Size consistency of a 2-RDM bound: one C–C σ bond and one C–O π bond of methylglyoxal with its C1–C2 bond stretched to 1.75 Å, far from one C–O π bond and two lone pairs of formyl chloride with its O–C bond stretched to 1.70 Å

A. Methylglyoxal (C₃H₄O₂, SMILES CC(=O)C=O, with its heavy atoms numbered from the left), with its C1–C2 bond stretched from 1.49 to 1.75 Å. Bond lengths in Å: C2–O3 1.20. We keep 4 electrons in 4 localized RHF/6-31G* orbitals, and freeze the other 34. Filled in the mean field: 1 = π(C2–O3), 2 = σ(C1–C2). Empty: 3 = σ*(C1–C2), 4 = π*(C2–O3).

B. Formyl chloride (CHClO, SMILES O=CCl), with its O–C bond stretched from 1.18 to 1.70 Å. It lies in the xy plane. We keep 6 electrons in 4 localized RHF/cc-pVDZ orbitals, and freeze the other 26. Filled in the mean field: 5 = πz(O–C), 6 = pz(Cl), 7 = p(Cl). Empty: 8 = πz*(O–C).

H = Σ h_pq E_pq + ½ Σ (pq|rs)(E_pq E_rs − δ_qr E_ps), where E_pq = a_p†a_q + b_p†b_q, and a and b annihilate up and down electrons. Our bounds are for this finite model, defined by these rounded integrals, with h_pq = h_qp, (pq|rs) = (qp|rs) = (rs|pq) and all others zero. All energies are in millihartree.
h11 = −1801, h22 = −1961, h33 = −1282, h44 = −1505, h55 = −1834, h66 = −2314, h77 = −2321, h88 = −1711, h12 = 2, h14 = −66, h23 = 187, h56 = −7, h58 = −2, h68 = −96
(11|11) = 584, (11|22) = 337, (11|33) = 345, (11|44) = 528, (22|22) = 634, (22|33) = 578, (22|44) = 422, (33|33) = 577, (33|44) = 420, (44|44) = 565, (55|55) = 643, (55|66) = 193, (55|77) = 186, (55|88) = 369, (66|66) = 500, (66|77) = 459, (66|88) = 301, (77|77) = 532, (77|88) = 275, (88|88) = 525
(12|12) = 10, (13|13) = 8, (14|14) = 155, (23|23) = 153, (24|24) = 29, (34|34) = 23, (56|56) = 4, (58|58) = 90, (67|67) = 27, (68|68) = 40, (78|78) = 3
(11|13) = −1, (11|14) = −91, (11|23) = −81, (11|34) = 1, (22|13) = 1, (22|14) = 87, (22|23) = −31, (22|34) = −1, (33|13) = 1, (33|14) = 72, (33|23) = −9, (33|34) = −1, (44|13) = −1, (44|14) = 6, (44|23) = −115, (55|56) = −15, (55|58) = 134, (55|68) = −42, (66|56) = −3, (66|58) = −39, (66|68) = 59, (77|56) = −4, (77|58) = −31, (77|68) = 56, (88|56) = 19, (88|58) = −58, (88|68) = −65
(12|13) = −8, (12|24) = 16, (12|34) = −14, (13|14) = 1, (13|24) = −13, (13|34) = 11, (14|23) = −34, (14|34) = −1, (24|34) = −24, (56|58) = −16, (56|68) = −9, (57|67) = −1, (58|68) = 10, (67|78) = 8

A and B are so far apart that they don't interact, but we treat them as one system, with one electron added, so N = 11. Does the error of a lower bound add over the two, and how cheaply can we bound the energy E of the lowest doublet to within 0.15, using no density matrix that covers a whole molecule? The variational 2-RDM (two-electron reduced density matrix) lower bound, or bootstrap, is a semidefinite program. Its unknowns are the one- and two-body moments (expectation values), and it minimizes ⟨H⟩ under conditions that the true state meets. The moments that it finds, the minimizer, need not be those of any state. They can be taken real, and averaged over spin rotations, the changes of orbitals' signs that leave H unchanged and a common phase of A's orbitals. For an open shell, averaging over rotations makes the program smaller but the bound weaker. We start with the sum rules ⟨N⟩ = 11, ⟨E_pq N⟩ = 11⟨E_pq⟩ and ⟨S²⟩ = ¾, and with ⟨O†O⟩ ≥ 0 for every O that removes two electrons (the P condition), adds two (Q) or moves one (G). At each step we try further conditions, going on to larger ones, up to a limit, if none gains much. We shortlist them by their results, and from that list keep the cheapest that meets the target, or else the cheapest that gains at least three quarters as much as the best.

For orbital 1, say, n1 = E11, m1 = 2 − n1, q1 = n1 − 1, S1 is its spin, and z1, s1 and d1 project on zero, single and double occupation. A configuration lists the number of electrons in each orbital. The upper bound comes from a trial state, here the lowest doublet eigenvector, at −12968.953. Its main configurations, with their weights rounded down, are 22002221 91.9%, 02022221 2.8%, 22001222 2.0%, 22002122 1.2%, 20202221 1.1%, 11112221 0.22%. Numbers are computed in floating point unless they are called proved. Proved bounds are rounded outwards. Unproved energies and gains can be off by 1 in their last digit, as we round them so that they add up. Working uses the printed numbers, an expectation value given without working uses the unrounded moments, and a 0 may be a small number rounded.

The best way to share the electrons is A with 4 electrons and spin 0, at −5025.763, and B with 7 electrons and spin ½, at −7943.190. On each alone, P, Q and G leave gaps of 2.160 and 0.000, which add up to 2.160. H has no terms that link A and B, so equally good minimizers can differ in the moments that do, and a difference or violation there may cost no energy.

Step 1. P, Q and G give −12973.680, which leaves a gap of 4.727. We show a few of the moments, rounded, in units of 10⁻⁴. We mostly pick ones that differ a lot from the trial state's, or that a test below depends on.
moment | meaning | trial state | minimizer
n4 | electrons in π*(C2–O3) of A | 658 | 1167
q8 | excess electrons in πz*(O–C) of B | 347 | −24
z2 | σ(C1–C2) of A empty | 128 | 160
m2n4 | holes in σ(C1–C2) of A times electrons in π*(C2–O3) of A | 55 | 395
m5q8 | holes in πz(O–C) of B times excess electrons in πz*(O–C) of B | 218 | 478
S2·S4 | spin correlation of σ(C1–C2) of A and π*(C2–O3) of A | 3 | 43
E41E32 | electrons from π(C2–O3) of A to π*(C2–O3) of A and from σ(C1–C2) of A to σ*(C1–C2) of A | 610 | 974
Against the trial state, the minimizer changes the terms of H that move no electrons by +2.03. Among the others, it saves most on moving two electrons from π(C2–O3) of A and σ(C1–C2) of A to σ*(C1–C2) of A and π*(C2–O3) of A (−3.22), then a pair from σ(C1–C2) of A to σ*(C1–C2) of A (−2.79), then an electron from σ(C1–C2) of A to σ*(C1–C2) of A (−2.21).

From the trial state to the minimizer, A's mean number of electrons goes 4.0000 → 4.0629, its variance 0.0000 → 0.0051 and its squared spin 0.0000 → 0.0399. A's energy changes by +2.2534, and B's by −6.9807.

At each step we separately build a bound on each molecule's own energy, and may reserve a numbered test for one of them, even if other kinds of test promise more. To find the other numbered tests, we scan thousands of simple inequalities at the minimizer, and pick a few that it breaks, favouring short ones with a large estimated gain.

(1) X = m5 + m6 − q8, or 5 less the electrons in πz(O–C) of B, pz(Cl) of B and πz*(O–C) of B, takes integer values, so X² ≥ X.
⟨X⟩ = ⟨m5 + m6 − q8⟩ = 482 + 123 − (−24) = 629
⟨X²⟩ = ⟨1 + m5 + m6 + 2 z5 + 2 z6 − s8 + 2 m5m6 − 2 m5q8 − 2 m6q8⟩ = 10000 + 482 + 123 + 2(16) + 2(0) − 9358 + 2(0) − 2(478) − 2(116) = 91
⟨½X(X − 1)⟩ = ½(91) − ½(629) = −269, which is impossible. The trial state gives 0.

(2) The spin of π*(C2–O3) of A can couple to σ(C1–C2) of A only while that holds one electron, and S2·S4 is −¾ in a singlet and ¼ in a triplet. So S2·S4 ≤ ¼ s2.
⟨¼ s2 − S2·S4⟩ = ¼(33) − 43 ≈ −35, which is impossible. The trial state gives 2.9.

(3) Let F be the part of H on molecule A.
Diagonalizing it for each number of electrons and spin that can occur there, and rounding down to eighths, shows that F is at least: (0, 0) 0, (1, ½) −2009.125, (2, 0) −3436.125, (2, 1) −3454.125, (3, ½) −4477.25, (3, 3/2) −4174.875, (4, 0) −5025.875, (4, 1) −4764.75, (4, 2) −4297, (5, ½) −4808.125, (5, 3/2) −4304.5, (6, 0) −4090.875, (6, 1) −4000, (7, ½) −2835.375, (8, 0) −974.
With X = n1 + n2 + n3 + n4 − 4, it follows that F ≥ L = −5026.125 + 218 X. This is a subsystem constraint.
As plain numbers, the minimizer has ⟨F⟩ = −5023.51 and ⟨X⟩ = 0.0629, so ⟨F − L⟩ = −5023.51 + 5026.125 − 218(0.0629) ≈ −11.1, which is impossible. The trial state gives 0.36.

Erdahl's T1 condition is ⟨O†O + OO†⟩ ≥ 0 for any sum O of products of three annihilators. The three-body terms cancel. T2 is like T1, but for products of a creator followed by two annihilators. Braces limit O to some orbitals. Three sets in braces give the orbitals for each of O's three factors. We can ask that a few orbitals have a positive reduced density matrix, with only the electron numbers and spins that the other orbitals can complete. Its higher moments are new unknowns, shared with any other condition on those orbitals. Three-positivity is ⟨O†O⟩ ≥ 0 for every O with terms of degree one and three, with the three-body moments as new unknowns.
A condition's cost is its number of Lagrange multipliers: one for an equation or inequality, and r(r + 1)/2 for each spin block with r rows, which makes 6304 for P, Q and G. Its least eigenvalue is that of its matrix at the current minimizer, in the moments' units, with a row for each distinct product of operators. Its gain is the rise in the bound when we add it and solve again. A density matrix has a row for each allowed state. Higher moments are chosen to make the least eigenvalue as large as possible, even where kept conditions share them.
We usually include T1 or T2 on one whole molecule, drawn at random. To search for good orbitals for another condition, we estimate the gains of many choices, solve with up to three of the most promising, and list the best. Other candidates may just take the orbitals of a numbered test. In all we solve with 14 conditions, and list 10.
condition | cost | least eigenvalue | gain
(3) alone | 1 | – | 4.365
(1) alone | 1 | – | 2.224
(2) alone | 1 | – | 0.081
density matrix of {2,4} | 15 | −17 | 0.081
density matrix of {2,3,4} | 104 | −8.2 | 2.631
T1 on {1,2}{1,3,4}{2,3,4} | 181 | −124 | 4.328
T1 on {1,2,3,4} | 220 | −124 | 4.396
three-positivity on {2,3,4} | 1094 | −61 | 2.589
T2 on {1,2,3,4}†{1,2}{2,3,4} | 1200 | −83 | 3.233
T2 on {5,6,7,8} | 2380 | −0.17 | 0.003
We keep (3) alone, and the gap falls to 0.362.

Step 2.
moment | meaning | trial state | minimizer
m1m2 | holes in π(C2–O3) of A times holes in σ(C1–C2) of A | 43 | 199
m2n4 | holes in σ(C1–C2) of A times electrons in π*(C2–O3) of A | 55 | 214
n3n4 | electrons in σ*(C1–C2) of A times electrons in π*(C2–O3) of A | 43 | 197
E32² | a pair from σ(C1–C2) of A to σ*(C1–C2) of A | −2219 | −2532
E41² | a pair from π(C2–O3) of A to π*(C2–O3) of A | −3430 | −3701

A's mean number of electrons goes 4.0000 → 4.0000, its variance 0.0000 → 0.0000 and its squared spin 0.0000 → 0.0031. A's energy changes by −0.362, and B's by 0.000.

A triangle inequality says that the probabilities of an occupation pattern on three spin orbitals and of its opposite have a nonnegative sum. The Brillouin conditions are ⟨[H, E_pq]⟩ = 0, which holds in any eigenstate.
We solve with 13 conditions, and list 9.
condition | cost | least eigenvalue | gain
Brillouin conditions | 28 | – | 0.000
density matrix of {2,3,4} | 104 | −1.4 | 0.000
T2 on {2,3}†{1,4}{2,3} | 172 | −40 | 0.000
T1 on {1,2}{1,3,4}{2,3,4} | 181 | −32 | 0.119
T1 on {5,6,7,8} | 220 | 0 | 0.000
T1 on {1,2,3,4} | 220 | −32 | 0.142
T1 on {1,2,3,4,8} | 875 | −32 | 0.142
three-positivity on {2,3,4} | 1094 | −14 | 0.000
all triangle inequalities | 1120 | −12 | 0.000
The last addition has cut the gain of the density matrix of {2,3,4} from 2.631 to 0.000. We keep T1 on {1,2}{1,3,4}{2,3,4}, and the gap falls to 0.243.

Step 3. The unit is now 10⁻⁵.
moment | meaning | trial state | minimizer
m1m2 | holes in π(C2–O3) of A times holes in σ(C1–C2) of A | 429 | 351
m1n4 | holes in π(C2–O3) of A times electrons in π*(C2–O3) of A | 12628 | 12704
S2·S8 | spin correlation of σ(C1–C2) of A and πz*(O–C) of B | 0 | −222
S4·S8 | spin correlation of π*(C2–O3) of A and πz*(O–C) of B | 0 | 231
E41² | a pair from π(C2–O3) of A to π*(C2–O3) of A | −34303 | −34396

A's mean number of electrons goes 4.0000 → 4.0012, its variance 0.0000 → 0.0001 and its squared spin 0.0000 → 0.0002. A's energy changes by −0.108, and B's by −0.135.

(4) X = n3 + n4 − m1 − m2, the electrons in molecule A less 4, takes integer values, so X² ≥ X.
⟨X⟩ = ⟨n3 + n4 − m1 − m2⟩ = 2770 + 6689 − 6519 − 2824 = 116
⟨X²⟩ = ⟨m1 + m2 + n3 + n4 + 2 z1 + 2 z2 + 2 d3 + 2 d4 + 2 m1m2 − 2 m1n3 − 2 m1n4 − 2 m2n3 − 2 m2n4 + 2 n3n4⟩ = 6519 + 2824 + 2770 + 6689 + 2(3070) + 2(1281) + 2(1252) + 2(3126) + 2(351) − 2(381) − 2(12704) − 2(5262) − 2(593) + 2(463) = 8
⟨½X(X − 1)⟩ = ½(8) − ½(116) = −54, which is impossible. The trial state gives 0.

(5) An odd number of electrons in molecule A leaves a net spin. With Y = m1 + m2 − n3 − n4 + 1 and T = S1 + S2 + S3 + S4, Y + 2Tz is odd, so its square is at least 1, and averaging over rotations gives 3Y² + 4T² ≥ 3.
⟨Y²⟩ = ⟨1 + 3 m1 + 3 m2 − n3 − n4 + 2 z1 + 2 z2 + 2 d3 + 2 d4 + 2 m1m2 − 2 m1n3 − 2 m1n4 − 2 m2n3 − 2 m2n4 + 2 n3n4⟩ = 100000 + 3(6519) + 3(2824) − 2770 − 6689 + 2(3070) + 2(1281) + 2(1252) + 2(3126) + 2(351) − 2(381) − 2(12704) − 2(5262) − 2(593) + 2(463) = 99776
⟨T²⟩ = ⟨¾ s1 + ¾ s2 + ¾ s3 + ¾ s4 + 2 S1·S2 + 2 S1·S3 + 2 S1·S4 + 2 S2·S3 + 2 S2·S4 + 2 S3·S4⟩ = ¾(378) + ¾(263) + ¾(267) + ¾(438) + 2(−165) + 2(33) + 2(−173) + 2(−55) + 2(35) + 2(−172) = 15.5
⟨3Y² + 4T² − 3⟩ = 3(99776) + 4(15.5) − 300000 = −610, which is impossible. The trial state gives 0.

We solve with 12 conditions, and list 8.
condition | cost | least eigenvalue | gain
(4) alone | 1 | – | 0.124
(5) alone | 1 | – | 0.126
T1 on {5,6,8} | 37 | −28 | 0.115
T1 on {5,6,7,8} | 220 | −28 | 0.120
density matrix of {1,2,4,6} | 847 | −0.36 | 0.056
T1 on {1,2,3,4,8} | 875 | −221 | 0.023
all triangle inequalities | 1120 | −80 | 0.000
T2 on {1,2,3,4}†{1,4}{1,2,3,4} | 1386 | −42 | 0.073
The last addition has raised the gain of T1 on {5,6,7,8} from 0.000 to 0.120. We keep (5) alone, and the gap falls to 0.117.

In place of our additions, the density matrices of {1,2,3,4} and {5,6,7,8} would treat each molecule exactly, cost 1694 and leave 0.000. Since H conserves A's number of electrons, we could also fix it with further sum rules, and take the least of the bounds for all possible numbers. For those nearest the trial state's, P, Q and G alone then give −11833.979 for 3, −12971.119 for 4 and −12798.327 for 5.

T2′ extends T2 by letting each of its two squares add its own single annihilators, on any of the same orbitals, to O.
Our three additions cost 183, and meet the target. Leaving out each addition in turn would lose 0.000, 0.245 and 0.126. So (3), the costliest that the target can spare, could now be dropped, which would save 1 and leave a gap of 0.117. For comparison, P, Q and G would leave 0.087 with all of T1 at a cost of 15792, or 0.604 with all of T2′ at a cost of 164856.

For the member of the multiplet with Sz = S, which S₊ annihilates, instead of the average over rotations, P, Q and G alone would cost 18200 and leave an energy gap of 2.222.

For the conditions that we kept, the Lagrange multipliers write H as a constant plus terms with nonnegative expectation values (a sum-of-squares certificate, too long to print). Rounding them and the trial state, checking in exact arithmetic and rounding the result outwards proves −12969.070 ≤ E ≤ −12968.952.
Evaluating the certificate in the trial state shows where the remaining gap is, rounded so as to add up: 0.005 in P, 0.048 in Q, 0.041 in G and 0.023 in T1 on {1,2}{1,3,4}{2,3,4}. The other conditions have under 0.001 each.